A spin-1 Coulomb problem with Rashba coupling, in a Zeeman field

In effective atomic units, H = ½p² + 0.4(S_xp_y − S_yp_x) − S_z − 1/r, with spin-1 matrices S. Enclose E, the lowest level with J_z = L_z + S_z = 0 and odd parity in z, in the 3D continuum.

Bounds are rounded outwards (lower ones down, upper ones up). Gaps and percentages come from the printed numbers.

Without the attraction, H₀ has the lowest band ½p² − √((0.4p_y)² + (0.4p_x)² + 1²). At its minimum the spin lies along the field, and the energy is E₀ = −1.

Absorbing the coupling into a matrix gauge field costs at most (0.16 + 0.16)/2, so the diamagnetic inequality in z > 0 gives E ≥ −0.125 − 0.16 − 1 = −1.285. Giving 0.42p² to the attraction puts its lowest level in this sector, n = 2, at −0.125/0.84. Then the band of H₀ − 0.42p² starts at −1. Together, E ≥ −1.14881. From above, the trial function r e^(−λr) with nℓ, m, spin = 2p, 0, 0 has ⟨H⟩ = 0.5λ² − 0.5λ, and λ = 0.5 gives E ≤ −0.125.

To prove E ≥ ε, show that H − ε has no negative eigenvalue. For a share t of the kinetic energy, write H − ε = [t(p² + λ²)/2 − 1/r] + W. The bracket is diagonal in the Sturmians, which are Coulomb functions with the common exponent λ and ⟨1/r⟩ = 1. Its entries are tλn − 1, with n = radial nodes + ℓ + 1, so only the first few are negative. If W ≥ 0, then W ≥ WP(PWP)⁻¹PW for any projector P (Aronszajn), and with P on a few Sturmians that leaves a finite matrix. For one function φ, with w = ⟨s, Wφ⟩ on each Sturmian s, the determinant changes sign, so that one negative eigenvalue is lifted, if ⟨φ, Wφ⟩ + Σw²/(tλn − 1) < 0. Sturmians left out of a table have w = 0.

Take t = 0.8, λ = 0.45 and ε = −1.082. Then the band of H₀ − 0.4p² starts at −1. That is at least ε + tλ²/2 = −1.001, so W ≥ 0. For the single Sturmian φ with nℓ, m, spin = 2p, 0, 0, which S_z annihilates,
  Wφ = [0.18/r + 0.98075 + 0.4(S_xp_y − S_yp_x)]φ.
The table has each operator's element between s and φ at λ = 1. By scaling, w is their sum with the weights 0.98075/0.45 ≈ 2.1794 and 0.4, plus 0.18 for s = φ.
s (nℓ, m, spin) | overlap | S_xp_y − S_yp_x | w | tλn − 1 | w²/(tλn − 1)
2p, 0, 0 | 2 | 0 | 4.539 | −0.28 | −73.58
3p, 0, 0 | −1 | 0 | −2.179 | 0.08 | 59.35
3d, 1, −1 | 0 | −1 | −0.4000 | 0.08 | 2.000
3d, −1, +1 | 0 | −1 | −0.4000 | 0.08 | 2.000
The last column and ⟨φ, Wφ⟩ = 4.539 add up to −5.7 < 0. That lifts the bracket's only negative entry, so E ≥ −1.082.

Now P takes all Sturmians with n ≤ N. The upper bound is Rayleigh–Ritz's in the same shells, with its own λ, and both are checked in interval arithmetic.
N | functions | λ | t | lower | upper | gap/binding | seconds, given λ
2 | 1 | 0.45 | 0.8 | −1.082 | −0.12 | 16 | 0.009
3 | 4 | 0.4 | 0.83 | −1.0665 | −1.0596 | 0.11 | 0.01
4 | 8 | 0.4 | 0.77 | −1.06216 | −1.06128 | 0.014 | 0.009
6 | 21 | 0.5 | 0.49 | −1.0615058 | −1.0614901 | 2.6e-4 | 0.01
8 | 40 | 0.5 | 0.49 | −1.06149652 | −1.061496156 | 5.9e-6 | 0.01
11 | 80 | 0.6 | 0.34 | −1.0614962203 | −1.0614962160 | 7.0e-8 | 0.02
The binding energy obeys 0.0614962160 ≤ E₀ − E ≤ 0.0614962203, and relative gaps use its lower end. The earlier lower bounds fall short of the best upper one by 363% (diamagnetic inequality), 142% (shared kinetic energy) and 33% (one-function projection).

Perturbation theory from −1/8 adds −0.16 (ℓ = 2) at second order. Its total, −0.285, is above the best upper bound by 1260% of the binding energy.

Keeping only the lowest angular momenta, at N = 6 and the same λ, with t searched afresh:
max ℓ | its weight in ψ at N = 11 (uncertified) | lower | upper
1 | 0.0050 | −1.086 | −0.12
2 | 0.9911 | −1.079 | −1.0596
3 | 0.0019 | −1.06215 | −1.06136
4 | 0.0020 | −1.061595 | −1.061485

The best Ritz function's moments (uncertified), with the first trial's in brackets, are ⟨1/r⟩ ≈ 0.123 (0.250), ⟨r⟩ ≈ 9.48 (5.00), ⟨S_xp_y − S_yp_x⟩ ≈ −0.0335 (0) and ⟨S_z⟩ ≈ 0.993 (0).

Other levels, bounded the same way:
sector | level | lower | upper | level − E ≥ | ≤
J_z = 1, even in z | 1 | −1.530034 | −1.530033 | −0.468538 | −0.468536
J_z = 0, even in z | 1 | −1.153508 | −1.153506 | −0.092012 | −0.092009
J_z = 2, even in z | 1 | −1.140559 | −1.140558 | −0.079063 | −0.079061

The sector's lowest level of H + gS_z is concave in g, and its slope is the mean ⟨S_z⟩. So the chords between lower bounds at ±g and E ≤ −1.0614962160 enclose that mean.
g | lower at g | lower at −g | mean ≥ | ≤
0.3 | −0.7646868261 | −1.3599546714 | 0.9893 | 0.9949
0.03 | −1.0317117522 | −1.0912952244 | 0.99281 | 0.99331
0.003 | −1.0585170943 | −1.0644754915 | 0.993040 | 0.993092